A lower bound from overlapping impurity models for a C₁₄H₁₄ dianion with one hexagon in the Hubbard model

The neutral parent is C₁₄H₁₄, with the SMILES C=CC(C=C)=CC=Cc1ccccc1. Its 14 carbons, numbered in that order, have one π orbital each, and the 14 bonds are 1–2–3–4–5, 6–7–…–14, 3–6 and 9–14. The Hamiltonian is H = −t Σ hᵢⱼ + U Σ nᵢ↑nᵢ↓, where hᵢⱼ = Σσ (c†ᵢσ cⱼσ + h.c.) hops along a bond. Here t = 1 and U = 2, so energies are in units of t.

We bound E₀, the lowest energy of this finite lattice model with 16 π electrons, by writing H as small impurity models plus free electrons.

Bounds are rounded outwards (lower ones down, upper ones up). Gaps and their percentages come from the printed numbers.

The Hückel levels are ±2.170, ±2, ±1.481, ±1 (three times) and ±0.311, so 16 free electrons close a shell below a gap of 0.689. The best determinant found gives −8.091 and a matrix-product state of bond dimension 320 gives E₀ ≤ −8.996. The difference, 0.905, serves as the correlation energy.

Let P be the spin-summed density matrix of free electrons at a temperature τ. For τ = 0.5, the best of seven tried for single atoms, the chemical potential is 0.40 and the occupations, each rounded from its full value, are 1.99, 1.98, 1.95, 1.88 (×3), 1.61, 1.09, 0.46 (×3), 0.21, 0.08 and 0.06. In P, atom i is tied to just one other orbital, its bath fᵢ ∝ Σ Pᵢⱼcⱼ over j ≠ i. Since 2n↑n↓ = (n − 1)² + (n − 1), we take from H, for each atom, the two-orbital piece (nᵢ − 1)² − vΣσ(c†ᵢσfᵢσ + h.c.) + a(nᵢ − 1) + b(Σσ f†ᵢσfᵢσ − 1), with fᵢ normalized. What remains has no interaction, and the lowest energies of all the parts add up to a lower bound, although the fᵢ overlap. A piece's lowest energy is taken over all electron numbers. Below, fᵢ is row i of 100P, rounded and without its smallest entries, for the first of the equivalent atoms; v, a and b are tuned; and the slack is the piece's mean in the symmetry-averaged trial state less its bound.

atoms | fᵢ ∝ | v | a | b | energy ≥ | slack
1, 5 | 63c₂ − 8c₃ − 8c₄ − 8c₆ + 4c₅ + 3c₇ | 0.42 | −0.84 | −0.28 | −0.5342 | 0.035
2, 4 | 63c₁ + 47c₃ − 8c₅ − 7c₇ − 5c₄ − 5c₆ | 0.6 | −0.74 | −0.45 | −0.8145 | 0.052
3 | 49c₆ + 47c₂ + 47c₄ − 8c₁ − 8c₅ − 7c₈ − 6c₇ | 0.56 | −0.78 | −0.43 | −0.7525 | 0.058
6 | 55c₇ + 49c₃ − 9c₈ − 8c₁ − 8c₅ − 7c₉ − 5c₂ − 5c₄ + 3c₁₀ + 3c₁₄ | 0.51 | −0.81 | −0.36 | −0.6713 | 0.061
7 | 55c₆ + 55c₈ − 7c₂ − 7c₄ − 7c₁₀ − 7c₁₄ − 6c₃ − 6c₉ + 3c₁ + 3c₅ | 0.55 | −0.78 | −0.41 | −0.7321 | 0.047
8 | 55c₇ + 48c₉ − 9c₆ − 7c₃ − 7c₁₀ − 7c₁₄ − 6c₁₁ − 6c₁₃ + 5c₁₂ | 0.47 | −0.82 | −0.33 | −0.6098 | 0.054
9 | 50c₁₀ + 50c₁₄ + 48c₈ − 14c₁₂ − 7c₆ − 6c₇ − 4c₁₁ − 4c₁₃ | 0.64 | −0.72 | −0.53 | −0.8824 | 0.065
10, 14 | 56c₁₁ + 50c₉ − 15c₁₃ − 7c₇ − 7c₈ − 6c₁₂ + 3c₆ − 3c₁₄ | 0.46 | −0.74 | −0.33 | −0.5815 | 0.072
11, 13 | 56c₁₀ + 55c₁₂ − 15c₁₄ − 6c₈ − 5c₁₃ − 4c₉ | 0.61 | −0.79 | −0.48 | −0.8359 | 0.056
12 | 55c₁₁ + 55c₁₃ − 14c₉ − 6c₁₀ − 6c₁₄ + 5c₈ | 0.51 | −0.72 | −0.38 | −0.6575 | 0.056

The 14 pieces add up to at least −9.8378. H's one-body matrix less theirs has eigenvalues e = 0.1601, 0.4325, 0.9262, 1.0183, 1.1424, 1.1438, 1.1451, 1.1463, 1.1487, 1.1511, 1.1549, 1.5473, 2.0377 and 2.2157, and the remainder is Σ e(n − 1) over those orbitals, plus (U/2)(16 − 14) = 2. With 16 electrons Σ e(n − 1) is at least −2.141, so E₀ ≥ 2 − 2.141 − 9.8378 = −9.9788. The 14 pieces' slacks add up to 0.771, which is 78% of the 0.9828 between this and the upper bound. The pieces take so much hopping that the gap at the Fermi level shrinks from 0.689 to almost nothing in the remainder.

With P unrounded, τ sets how far the baths reach. A piece can also be a bond with its baths (orthogonalized to it and each other), any one-body terms and tuned shares of U. Each bound is found and verified in about 0.2 s for atoms and 0.9 s for bonds, and gaps are shares of the correlation energy.

τ | neighbours' share of Σ Pᵢⱼ², i ≠ j | E₀ ≥ from 14 atoms | gap | E₀ ≥ from 14 bonds | gap
0.1 | 83% | −10.254 | 139% | −9.392 | 44%
0.2 | 88% | −9.967 | 107% | −9.422 | 47%
0.3 | 91% | −9.945 | 105% | −9.413 | 46%
0.5 | 95% | −9.934 | 104% | −9.394 | 44%
0.7 | 98% | −9.990 | 110% | −9.411 | 46%
1 | 99% | −10.109 | 123% | −9.471 | 52%
2 | 99.8% | −10.283 | 142% | −9.557 | 62%

At τ = 0.1, the 16 connected triples with their baths (up to six orbitals, 36 s) give E₀ ≥ −9.095, a gap of 11%. Without baths, the bounds and gaps are −13.303 (476%) for atoms, −11.697 (298%) for bonds, −10.123 (125%) for triples and −9.672 (75%) for connected sets of four. At best, −9.095 ≤ E₀ ≤ −8.996. At other U, the best of those temperatures give:

U | best determinant | E₀ ≤ | τ | E₀ ≥ from atoms | gap | τ | E₀ ≥ from bonds | gap
0.5 | −14.994 | −15.052 | 0.1 | −15.140 | 152% | 0.1 | −15.083 | 53%
1 | −12.690 | −12.920 | 0.2 | −13.237 | 138% | 0.1 | −13.026 | 46%
4 | −0.177 | −2.317 | 1 | −4.327 | 94% | 0.7 | −3.214 | 42%
8 | 10.485 | 8.262 | 1 | 4.962 | 148% | 1 | 6.903 | 61%